Levels of a potential that changes its power in two dimensions, bounded by its classical partition function

In the continuum in two dimensions, H = −∇² + V(r) (ħ = 1, mass ½), with V(r) = 30√(1 + r⁴). Bound the lowest level E for |m| = 0, 1, 2, 4, 6, 8 and 10, from integrals of the Boltzmann factor e^(−tV). Errors, in brackets, are relative to the kinetic energy.

Bounds are rounded outwards (lower ones down, upper ones up). Errors come from the printed numbers, unless stated otherwise.

Dividing out r^|m| makes each of these levels a ground state in D = 2 + 2|m| dimensions. There the classical partition function is Z = cJ/t^(D/2), with J = ∫r^(D−1) e^(−tV) dr and c = 2^(1−D)/Γ(D/2). Golden–Thompson gives e^(−tE) ≤ Z for every t (Symanzik's bound). One can instead bound the kinetic energy by the density's entropy (log-Sobolev), and then use Gibbs' variational principle. That raises the bound to E ≥ (D ln(e/2) − ln Z)/t, which is exact for an oscillator. For comparison, Hardy's inequality gives E ≥ min[V + 0.25(D − 2)²/r²]. From above, ψ = e^(−tV/2) has the energy ⟨V⟩ + 0.25t²⟨V′²⟩, where V′ = 60r³/√(1 + r⁴). Integrals are enclosed in interval arithmetic, and errors are measured from the middle of a validated node count's interval.

For m = 0, D = 2, c = 1/2 and 35.559 < E < 35.560, with a kinetic energy near 3.58.
- Symanzik, at t = 0.42: J ≈ 6.126×10⁻⁷ and ln Z ≈ −14.131, so E ≥ 33.64 (54%).
- Log-Sobolev, at t = 0.28: J ≈ 0.00005072, so tE is at least about 0.614 + 9.309, and E ≥ 35.43 (3.6%). Numerically, Gibbs' step causes 74% of the unrounded error.
- The trial state, at t = 0.25: ⟨V⟩ ≈ 32.177 and ⟨V′²⟩ ≈ 240.81, so E ≤ 35.94 (11%).

The log-Sobolev bound in the other sectors:
|m| | c | t | J | ln Z | lower
1 | 1/8 | 0.25 | 0.00004179 | −9.390 | 42.46 (1.9%)
2 | 1/64 | 0.23 | 0.00004488 | −9.761 | 50.44 (1.2%)
4 | 1/12288 | 0.21 | 0.00006561 | −11.245 | 68.15 (0.51%)
6 | 1/5898240 | 0.2 | 0.00014458 | −13.1658 | 87.308 (0.22%)
8 | 1/5284823040 | 0.196 | 0.00041475 | −15.5092 | 107.308 (0.10%)
10 | 1/7610145177600 | 0.192 | 0.0018608 | −17.7944 | 127.839 (0.053%)

The other two lower bounds, the trial state's upper bound, and the true level with its uncertified kinetic energy:
|m| | Hardy | Symanzik | trial state | E between | ⟨T⟩
1 | 34.62 (99%) | 38.39 (53%) | 43.08 (5.8%) | 42.616 and 42.617 | 8.04
2 | 41.4 (71%) | 43.8 (52%) | 51.04 (3.5%) | 50.589 and 50.590 | 13.0
4 | 58.1 (43%) | 55.9 (52%) | 68.62 (1.5%) | 68.269 and 68.270 | 23.6
6 | 76.8 (30%) | 69.3 (52%) | 87.62 (0.68%) | 87.3830 and 87.3831 | 34.7
8 | 96.6 (23%) | 83.4 (52%) | 107.51 (0.34%) | 107.3553 and 107.3554 | 45.9
10 | 117.0 (19%) | 97.9 (52%) | 127.968 (0.17%) | 127.8693 and 127.8694 | 57.2

Hardy beats Symanzik for |m| = 4, 6, 8 and 10, but never beats log-Sobolev here.